Casimir bounds for spins 1 on a gyroelongated square bipyramid

All 10 sites have spin s = 1. H = Σ J Sᵢ·Sⱼ over 24 bonds:
J = 3 on 1–5, 2–6, 3–7, 4–8, 5–6, 5–8, 6–7, 7–8
J = 2 on 1–2, 1–4, 1–6, 1–9, 2–3, 2–7, 2–9, 3–4, 3–8, 3–9, 4–5, 4–9, 5–10, 6–10, 7–10, 8–10
Bound E₀, the lowest of its 59,049 energies, by splitting H into solvable pieces.

Bounds are rounded outwards (lower ones down, upper ones up). Gaps, the slack and its shares come from the printed numbers.

If H is a sum of pieces, E₀ is at least the sum of their lowest eigenvalues. S(A) sums the spins on the sites A, so S(A)² = Σ s(s+1) + 2Σ Sᵢ·Sⱼ. Two such spins of sizes a and b, coupled to c (written a ⊗ b → c), have S(A)·S(B) = [c(c+1) − a(a+1) − b(b+1)]/2. Images are under the 4 symmetries generated by (1 2 3 4)(5 6 7 8).

Minimizing each bond, E₀ ≥ −16×2×1×(1 + 1) − 8×3×1×(1 + 1) = −112. That would need S₁·S(2,4,5,6,9) = −5×2 = −10, below its minimum −6.

A star is a site with some of its neighbours. A linear program shares the couplings among stars:
  S₁·S(2,4,5,6,9) ≥ −1×(5 + 1) = −6; likewise S₂·S(1,3,6,7,9), S₃·S(2,4,7,8,9) and S₄·S(1,3,5,8,9)
  S₅·S(1,4,8,10) ≥ −1×(4 + 1) = −5; likewise S₆·S(1,2,5,10), S₇·S(2,3,6,10) and S₈·S(3,4,7,10)
  S₅·S(1,6,8,10) ≥ −1×(4 + 1) = −5; likewise S₆·S(2,5,7,10), S₇·S(3,6,8,10) and S₈·S(4,5,7,10)
  S₉·S(1,2,3,4) ≥ −1×(4 + 1) = −5
Pairs in several pieces get their full J: 2×1 = 2 on 1–2, 1–6, 1–9, 5–10; 3×1 = 3 on 1–5, 5–6 (and pairs equivalent by symmetry). So E₀ ≥ −4×6 − 4×5 − 4×5 − 5 = −69. No weights do better: ⟨Sᵢ·Sⱼ⟩ = −1 on 1–2, 1–4, 1–6, 2–3, 2–7, 3–4, 3–8, 4–5, 5–6, 5–8, 6–7, 7–8; −1.75 on 1–5, 2–6, 3–7, 4–8; −1.25 on 1–9, 2–9, 3–9, 4–9, 5–10, 6–10, 7–10, 8–10 obeys all such inequalities at this energy. But it makes S(1,2,6)² = 6 + 2×(−2×1 − 1.75) = −1.5, below its minimum 0.

Adding triangles:
  0.5 S(1,2,6)² ≥ 0; likewise S(1,4,5)², S(2,3,7)² and S(3,4,8)²
  0.5 S(1,2,9)² ≥ 0; likewise S(1,4,9)², S(2,3,9)² and S(3,4,9)²
  0.5 S(1,5,6)² ≥ 0; likewise S(2,6,7)², S(3,7,8)² and S(4,5,8)²
  S₅·S(1,6) ≥ −1×(2 + 1) = −3; likewise S₆·S(2,7), S₇·S(3,8) and S₈·S(4,5)
  0.5 S(5,6,10)² ≥ 0; likewise S(5,8,10)², S(6,7,10)² and S(7,8,10)²
Pairs in several pieces get their full J: 2×1 = 2 on 1–2, 1–6, 1–9, 5–10; 3×1 = 3 on 1–5, 5–6 (and pairs equivalent by symmetry). Subtract the squares' s(s+1) terms, 24×2 = 48. So E₀ ≥ −4×3 − 48 = −60. Bicliques such as S(1,3)·S(2,4,9) gain nothing.

S(A)², S(B)² and S(A)·S(B) commute, so mixed pieces are solvable too, bonded or not:
  (213/295) S₁·S(2,4,5,6,9) + (87/590) S(2,4,5,6,9)² is least at 1 ⊗ 2 → 1: (213/295)×(−3) + (87/590)×6 = −378/295 [4 images]
  (102/295) S₅·S(1,4,6,8,10) + (17/295) S(1,4,6,8,10)² is least at 1 ⊗ 3 → 2: (102/295)×(−4) + (17/295)×12 = −204/295 [4 images]
  (56/59) S₅·S(1,6,8,10) + (7/59) S(1,6,8,10)² is least at 1 ⊗ 4 → 3: (56/59)×(−5) + (7/59)×20 = −140/59 [4 images]
  −(121/295) S₅·S(2,3,7,9) + (42/295) S(2,3,7,9)² is least at 1 ⊗ 1 → 2: −(121/295)×1 + (42/295)×2 = −37/295 [4 images]
  −(67/295) S₉·S(5,6,7,8) + (17/295) S(5,6,7,8)² is least at 1 ⊗ 1 → 2: −(67/295)×1 + (17/295)×2 = −33/295
  −(138/295) S₁₀·S(1,2,3,4) + (23/295) S(1,2,3,4)² is least at 1 ⊗ 3 → 4: −(138/295)×3 + (23/295)×12 = −138/295
  −(14/59) S₅·S(2,9) + (7/118) S(2,9)² is least at 1 ⊗ 2 → 3: −(14/59)×2 + (7/118)×6 = −7/59 [4 images]
  −(44/59) S₁·S₃ ≥ −(44/59)×1×1 = −44/59; likewise S₂·S₄
  (17/59) S₁·S₅ ≥ −(17/59)×1×(1 + 1) = −34/59; likewise S₂·S₆, S₃·S₇ and S₄·S₈
Pairs in several pieces get their full J: 2×213/295 + 84/295 + 46/295 + 34/295 = 2 on 1–2; 2×87/295 + 46/295 − 44/59 = 0 on 1–3; 56/59 + 213/295 + 102/295 + 87/295 + 17/59 + 84/295 + 34/295 = 3 on 1–5; 213/295 + 102/295 + 87/295 + 84/295 + 14/59 + 34/295 = 2 on 1–6; 87/295 + 34/295 − 121/295 = 0 on 1–7; 87/295 + 14/59 + 34/295 − 14/59 − 121/295 = 0 on 1–8; 213/295 + 2×87/295 + 2×84/295 + 7/59 = 2 on 1–9; 14/59 + 2×34/295 − 138/295 = 0 on 1–10; 2×56/59 + 2×102/295 + 87/295 + 34/295 = 3 on 5–6; 2×14/59 + 3×34/295 − 2×121/295 = 0 on 5–7; 2×87/295 + 84/295 − 67/295 − 14/59 − 121/295 = 0 on 5–9; 56/59 + 102/295 + 2×14/59 + 2×34/295 = 2 on 5–10 (and pairs equivalent by symmetry). Subtract the squares' s(s+1) terms, (2742/295)×2 = 5484/295. So E₀ ≥ −4×378/295 − 4×204/295 − 4×140/59 − 4×37/295 − 33/295 − 138/295 − 4×7/59 − 2×44/59 − 4×34/59 − 5484/295 = −12191/295.

Any state's mean energy bounds E₀ from above. A collinear state with 2, 4, 5, 7 down frustrates 1–6, 1–9, 2–7, 3–8, 3–9, 4–5, 6–10, 8–10 and gives −8×3 − 8×2 + 8×2 = −24. In a coupled state Sᵢ acts as gᵢS(A) (projection theorem), with g = 1 at first. Joining A to B adds the energy K times the product S(A)·S(B), where K = Σ J gᵢgⱼ over the bonds between them:
  Align S(1,3) to 2: g = 1/2.
  Align S(5,7) to 2: g = 1/2.
  S(1,3) with S₉, 2 ⊗ 1 → 2: product (6 − 6 − 2)/2 = −1, K = 2×2×(1/2) = 2, energy −2; g scales by (6 − 1)/6 = 5/6 and 1/6.
  S(1,3,9) with S₆, 2 ⊗ 1 → 3: product (12 − 6 − 2)/2 = 2, K = 2×(5/12) = 5/6, energy 5/3; g scales by (6 + 2)/12 = 2/3 and 1/3.
  S(5,7) with S₁₀, 2 ⊗ 1 → 2: product (6 − 6 − 2)/2 = −1, K = 2×2×(1/2) = 2, energy −2; g scales by (6 − 1)/6 = 5/6 and 1/6.
  S(1,3,6,9) with S₂, 3 ⊗ 1 → 2: product (6 − 12 − 2)/2 = −4, K = 2×2×(5/18) + 3×(1/3) + 2×(1/9) = 7/3, energy −28/3; g scales by (12 − 4)/6 = 4/3 and −1/3.
  S₄ with S(5,7,10), 1 ⊗ 2 → 3: product (12 − 2 − 6)/2 = 2, K = 2×(5/12) = 5/6, energy 5/3; g scales by (2 + 2)/12 = 1/3 and 2/3.
  S(4,5,7,10) with S₈, 3 ⊗ 1 → 2: product (6 − 12 − 2)/2 = −4, K = 3×(1/3) + 2×3×(5/18) + 2×(1/9) = 26/9, energy −104/9; g scales by (12 − 4)/6 = 4/3 and −1/3.
  S(1,2,3,6,9) with S(4,5,7,8,10), 2 ⊗ 2 → 0: product (0 − 6 − 6)/2 = −6, K = 2×2×(10/27)×(4/9) + 2×3×(10/27)×(10/27) + 2×2×(−1/3)×(10/27) + 2×3×(10/27)×(4/9) + 2×2×(4/27)×(4/9) = 544/243, energy −1088/81.
So E₀ ≤ −2×2 + 2×5/3 − 28/3 − 104/9 − 1088/81 = −2834/81, with S = 0.

method | certified E₀ | relative gap to −37.989
24 bonds | ≥ −112.000 | 195%
+ 230 stars | ≥ −69.000 | 82%
+ 16 triangles | ≥ −60.000 | 58%
+ 30 bicliques | ≥ −60.000 | 58%
28 pieces as above | ≥ −41.326 | 8.8%
best mixed pieces found (0.2 s) | ≥ −41.001 | 7.9%
SDP, ⟨O†O⟩ ≥ 0 for O linear in the spins (13 moments, <0.1 s) | ≥ −53.562 | 41%
SDP, O quadratic (282 moments, 0.2 s) | ≥ −39.082 | 2.9%
collinear | ≤ −24.000 | 37%
coupled | ≤ −34.987 | 7.9%
matrix-product state (51 multiplets kept, S = 0, 0.5 s) | ≤ −37.989 | 0

Uncertified ⟨Sᵢ·Sⱼ⟩, averaged over images, in the matrix-product state (coupled state in brackets): −0.898 (−1.049) on 1–2, −1.378 (−1.078) on 1–5, 0.642 (0.787) on 1–6, −0.538 (−0.460) on 1–9, −0.903 (−1.049) on 5–6, −0.534 (−0.460) on 5–10. The last split's slack, −37.989 + 41.326 = 3.337, divides among its pieces by how far their means in that state (from unrounded correlations) exceed their minima:
piece | mean | minimum | share with images
(17/59) S₁·S₅ | −0.397 | −34/59 | 21%
(213/295) S₁·S(2,4,5,6,9) + (87/590) S(2,4,5,6,9)² | −1.126 | −378/295 | 19%
−(121/295) S₅·S(2,3,7,9) + (42/295) S(2,3,7,9)² | 0.023 | −37/295 | 18%
(56/59) S₅·S(1,6,8,10) + (7/59) S(1,6,8,10)² | −2.247 | −140/59 | 15%
−(44/59) S₁·S₃ | −0.62 | −44/59 | 8%
(102/295) S₅·S(1,4,6,8,10) + (17/295) S(1,4,6,8,10)² | −0.636 | −204/295 | 7%
−(14/59) S₅·S(2,9) + (7/118) S(2,9)² | −0.064 | −7/59 | 7%
−(138/295) S₁₀·S(1,2,3,4) + (23/295) S(1,2,3,4)² | −0.30 | −138/295 | 5%
−(67/295) S₉·S(5,6,7,8) + (17/295) S(5,6,7,8)² | −0.072 | −33/295 | 1%
Rounding makes the shares total 101%.